The equation of state of the extended Hubbard model on a chain with pentagons and five sites per cell

Spin-½ electrons move on an infinite one-dimensional lattice with sites A, B, C, D and E in each cell. Each cell's bonds, with the far end's cell offset in brackets, are of four types:
  α: A–B, A–C
  β: B–D, C–E
  γ: D–E
  δ: A–A(1)
Coordination numbers are 4 for A, and 2 for B, C, D and E.

  H = Σ_bonds [−t T_ij + V n_i n_j] + Σ_sites U d_i,

with T_ij = Σ_σ (c†_iσ c_jσ + h.c.), n_i = n_i↑ + n_i↓ and d_i = n_i↑ n_i↓. Here t = 1, V = 1 and U = 12. Let e(n) be the ground-state energy per site at n electrons per site. What do bounds on it prove about the chemical potential, the charge gap at n = 1 and phase separation?

Bounds are rounded outwards (lower ones down, upper ones up). Percentages come from the printed numbers.

Lower bounds come from Anderson's argument. In a symmetry-averaged state equivalent terms have equal means, so one cell of H − μ Σ n_i has the same mean as any cluster operator h with the same total coefficient for each type of term. That mean is at least the lowest level of h over all particle numbers, or the sum of these if several clusters share h. The equivalent sites are B ~ C and D ~ E. The coefficients are optimized on the sites A0 B0 D0 E0 (I) and A0 B0 C0 A1 (II), and then on A0 B0 A1 B1 C1 D1 E1 A2, there with T_ij and S_i·S_j allowed on further pairs (S_i the spin at i), in 21 s a point. Sites are named by position, so B1 is site B of cell 1. Upper bounds are from matrix-product states of bond dimension up to 56. The gap between the two is given relative to the energy that the upper bound gains over uncorrelated sites, filled at random so as to minimize just the on-site terms.

At n = 1, with sites numbered from 1 as listed, the coefficients on four sites, at μ = 8.15, round to
  h on I = −0.77 T_12 − 2 T_23 − T_34 − 0.22 d_1 + 21.59 d_2 + 22.82 d_3 + 1.18 d_4 + 1.91 n_1 n_2 + 2 n_2 n_3 + n_3 n_4 − 1.8 n_1 − 15.86 n_2 − 14.73 n_3 − 1.57 n_4.
  h on II = −1.23(T_12 + T_13)/2 − T_14 + 10.27 d_1 + 1.95 d_4 + 2.41(d_2 + d_3)/2 + 0.09(n_1 n_2 + n_1 n_3)/2 + n_1 n_4 − 5.18 n_1 − 1.17 n_4 − 0.44(n_2 + n_3)/2.
With 0, 1, 2, … electrons the lowest levels are about 0.00, −17.42, −29.50, −30.121, −30.118, −30.119, −29.47, −18.81, −2.91 on I; 0.00, −5.55, −6.52, −6.633, −6.636, −5.66, −4.60, −2.18, 5.41 on II. The proved minima give e ≥ [−30.1211 − 6.6360 + 8.15 × 5]/5 ≥ 0.7985. A separate certificate, not shown, has less rounded coefficients, and its own minima over all particle numbers give 0.7991.

The table's other lower bounds, including all those on 8 sites, come from separate certificates that are not shown. Unless stated otherwise, what follows uses the better lower bound in each row. Each certificate holds at every density, as a line of slope μ below e(n).
n | lower bound, 4 sites | lower bound, 8 sites | upper bound | uncorrelated sites | gap | the better bound's line
1/5 | −0.5230 | −0.4591 | −0.4288 | 0.0480 | 6.4% | −0.1059 − 1.766n
2/5 | −0.7501 | −0.6477 | −0.6320 | 0.1920 | 1.9% | −0.6057 − 0.105n
4/5 | −0.1429 | 0.0453 | 0.0910 | 0.7680 | 6.8% | −2.5035 + 3.186n
1 | 0.7991 | 0.9206 | 0.9506 | 1.2000 | 12% | −8.3784 + 9.299n
6/5 | 3.2663 | 3.3819 | 3.4011 | 4.1280 | 2.6% | −12.1989 + 12.984n
8/5 | 9.1438 | 9.2913 | 9.3200 | 10.2720 | 3.0% | −17.6031 + 16.809n
9/5 | 12.6942 | 12.7637 | 12.7944 | 13.4880 | 4.4% | −18.5347 + 17.388n
Exactly, e(0) = 0 and e(2) = 16.8.

Since e is convex, its slopes on either side of n lie between those of any chords to a lower and a higher density. The best chords give:
  n = 1/5: μ ≥ (−0.4591 − 0)/0.2 ≥ −2.30 and μ ≤ (−0.6320 + 0.4591)/0.2 ≤ −0.86
  n = 2/5: μ ≥ (−0.6477 + 0.4288)/0.2 ≥ −1.10 and μ ≤ (0.0910 + 0.6477)/0.4 ≤ 1.85
  n = 4/5: μ ≥ (0.0453 + 0.6320)/0.4 ≥ 1.69 and μ ≤ (0.9506 − 0.0453)/0.2 ≤ 4.53
  n = 1: μ ≥ (0.9206 − 0.0910)/0.2 ≥ 4.14 and μ ≤ (3.4011 − 0.9206)/0.2 ≤ 12.41
  n = 6/5: μ ≥ (3.3819 − 0.9506)/0.2 ≥ 12.15 and μ ≤ (9.3200 − 3.3819)/0.4 ≤ 14.85
  n = 8/5: μ ≥ (9.2913 − 3.4011)/0.4 ≥ 14.72 and μ ≤ (12.7944 − 9.2913)/0.2 ≤ 17.52
  n = 9/5: μ ≥ (12.7637 − 9.3200)/0.2 ≥ 17.21 and μ ≤ (16.8 − 12.7637)/0.2 ≤ 20.19
The charge gap at n = 1, the jump of the slope, is at most 12.41 − 4.14 = 8.27. Chords cannot show that it is positive.

If two densities coexist, e is linear between them. That rules out these pairs, and any that enclose them:
  0 and 2/5: mixed with weights 1/2 and 1/2, they have energy at least −0.3239, but e(1/5) ≤ −0.4288;
  1/5 and 4/5: mixed with weights 2/3 and 1/3, they have energy at least −0.2910, but e(2/5) ≤ −0.6320;
  2/5 and 1: mixed with weights 1/3 and 2/3, they have energy at least 0.3978, but e(4/5) ≤ 0.0910;
  4/5 and 6/5: mixed with weights 1/2 and 1/2, they have energy at least 1.7136, but e(1) ≤ 0.9506;
  1 and 8/5: mixed with weights 2/3 and 1/3, they have energy at least 3.7108, but e(6/5) ≤ 3.4011;
  6/5 and 9/5: mixed with weights 1/3 and 2/3, they have energy at least 9.6364, but e(8/5) ≤ 9.3200;
  8/5 and 2: mixed with weights 1/2 and 1/2, they have energy at least 13.0456, but e(9/5) ≤ 12.7944.

At a given μ the density minimizes e − μn. A line a + sn and a trial value Φ of e − μn then require a + (s − μ)n ≤ Φ.
  At μ = 2 the state with n = 4/5 reaches −1.5090, so n ≥ (−1.5090 + 0.6057)/(−0.105 − 2) ≥ 0.42 and n ≤ (−1.5090 + 2.5035)/(3.186 − 2) ≤ 0.84.
  At μ = 6 the state with n = 1 reaches −5.0494, so n ≥ (−5.0494 + 2.5035)/(3.186 − 6) ≥ 0.90 and n ≤ (−5.0494 + 8.3784)/(9.299 − 6) ≤ 1.01.
  At μ = 9.5 the state with n = 1 reaches −8.5494, so n ≥ (−8.5494 + 2.5035)/(3.186 − 9.5) ≥ 0.95 and n ≤ (−8.5494 + 12.1989)/(12.984 − 9.5) ≤ 1.05.
  At μ = 13.5 the state with n = 6/5 reaches −12.7989, so n ≥ (−12.7989 + 12.1989)/(12.984 − 13.5) ≥ 1.16 and n ≤ (−12.7989 + 17.6031)/(16.809 − 13.5) ≤ 1.46.